Moment bounds for a linear bridge between formally e_g¹ and e_g³ ions

The cluster has five orbitals and six electrons, with model parameters in eV:
- ion A: orbitals z² and x²−y² at ε = 1.4; U = 5, J = 0.8
- ligand L: orbital z at ε = 0; no interaction
- ion B: orbitals z² and x²−y² at ε = −7, with z² raised by 1; U = 5, J = 0.8
Each atom has Σ εᵢnᵢ + U Σ nᵢ↑nᵢ↓, plus Kanamori's (U − 5J/2)nᵢnⱼ − 2J Sᵢ·Sⱼ + J(c†ᵢ↑c†ᵢ↓cⱼ↓cⱼ↑ + h.c.) for each pair of its orbitals. The hopping −t Σσ (c†ᵢσ cⱼσ + h.c.) has t = 1.5 for A(z²)–L(z) and B(z²)–L(z).

E(S) is this finite model's lowest energy with total spin S, measured from −7.6 eV, the rounded minimum without hopping. Do high-degree operators on single atoms or bilinears between atoms give the better lower bound?

Bounds are rounded outwards (lower ones down, upper ones up). Gaps and percentages come from the printed numbers, and those marked ≤ are rounded up.

Writing n(s) for n electrons with spin s, the interacting atoms have these lowest energies at and near their fillings:
- A: 0(0) at 0; 1(1/2) at 1.4; 2(0) at 7; 2(1) at 5.4
- B: 2(0) at −9.281; 2(1) at −10.4; 3(1/2) at −9; 4(0) at −4

Without hopping, a lowest state has 1(1/2) on A, 2(0) on L and 3(1/2) on B, at 1.4 − 9. With it, numerical eigenvectors give E(0) ≤ −1.27903, E(1) ≤ −1.33292 and E(2) ≤ 1.7065. For certified lower bounds we minimize ⟨H⟩ over symmetric moments that make ⟨X†Y⟩ positive semidefinite for X and Y in one list for the whole cluster, in a state annihilated by Σnᵢ − 6, by the total Sᶻ − S and S⁺, and by operators that lead to an impossible sector. The list always has 1, c, c† and the bilinears within each atom.

One route adds the bilinears between atoms, which gives the D, Q and G conditions. The other makes each interacting atom's density matrix positive, and adds the spin-½ parts of its cubic operators c†cc and quintic ones c†c†ccc, with adjoints, in which just one orbital, a hopping one, appears an odd number of times. For example, with A's orbitals numbered in order, the commutator of c₁↑ with that atom's energy is 1.4c₁↑ + 5n₁↓c₁↑ + 2.6n₂↑c₁↑ + 3.4n₂↓c₁↑ − 0.8S⁻₂c₁↓ + 0.8c†₁↓c₂↓c₂↑. Spin dressing adds Sᶻc↑ + S⁻c↓, with an ion's spin and another atom's hopping electron.

constraints | moments for each S | seconds | E(0) ≥ | E(1) ≥ | gap/|E(1)|
atomic density matrices | 49, 91 | 0.2 | −1.831 | −1.645 | 23%
those + cubic | 81, 155 | 0.4 | −1.457 | −1.3388 | 0.44%
those + cubic + quintic | 145, 283 | 0.7 | −1.457 | −1.3387 | 0.43%
DQG | 76, 165 | 0.3 | −1.2816 | −1.33293 | ≤0.01%
DQG + atomic density matrices | 82, 175 | 0.6 | −1.2815 | −1.33293 | ≤0.01%
both routes | 162, 335 | 0.8 | −1.27966 | −1.33293 | ≤0.01%
both + spin dressing | 200, 421 | 1.1 | −1.27924 | −1.33293 | ≤0.01%

For the triplet, which hopping takes down to −1.33 eV, DQG ends within 0.01 meV, while the atomic route leaves 5.78 meV. The trial states put the singlet 53.89 meV above the triplet, and the table proves at least 53.68 meV. These are some uncertified optimal moments for S = 1, each rounded on its own, where a hop is Σσ (c†c + h.c.).

mean of | first row | with cubic | DQG | last row | trial state, symmetrized
electrons in A(z²) | 0.325 | 0.190 | 0.186 | 0.186 | 0.186
electrons in A(x²−y²) | 1.000 | 1.000 | 1.000 | 1.000 | 1.000
electrons in L(z) | 1.675 | 1.763 | 1.767 | 1.767 | 1.767
electrons in B(z²) | 1.003 | 1.047 | 1.047 | 1.047 | 1.047
electrons in B(x²−y²) | 1.997 | 2.000 | 2.000 | 2.000 | 2.000
spin squared on A | 1.121 | 0.939 | 0.933 | 0.933 | 0.933
spin squared on B | 0.750 | 0.696 | 0.696 | 0.696 | 0.696
hop A(z²)–L(z) | 1.099 | 1.074 | 1.067 | 1.067 | 1.067
hop L(z)–B(z²) | 0.886 | 0.555 | 0.550 | 0.550 | 0.550
spin product of A and B | 0.156 | 0.231 | 0.256 | 0.256 | 0.256

Scaling every hopping changes the comparison as follows.

S | factor | E(S) ≤ | with cubic | gap | DQG | gap
0 | 0.25 | −0.092182 | −0.1000 | 8.5% | −0.092234 | 0.056%
0 | 0.5 | −0.35572 | −0.3925 | 10% | −0.35618 | 0.13%
0 | 2 | −4.0921 | −4.674 | 14% | −4.0974 | 0.13%
0 | 4 | −11.4717 | −12.451 | 8.5% | −11.4786 | 0.060%
1 | 0.25 | −0.092546 | −0.092563 | ≤0.02% | −0.092547 | ≤0.01%
1 | 0.5 | −0.36083 | −0.36125 | 0.12% | −0.36084 | ≤0.01%
1 | 2 | −4.37873 | −4.4076 | 0.66% | −4.37874 | ≤0.01%
1 | 4 | −12.02238 | −12.0649 | 0.35% | −12.02239 | ≤0.01%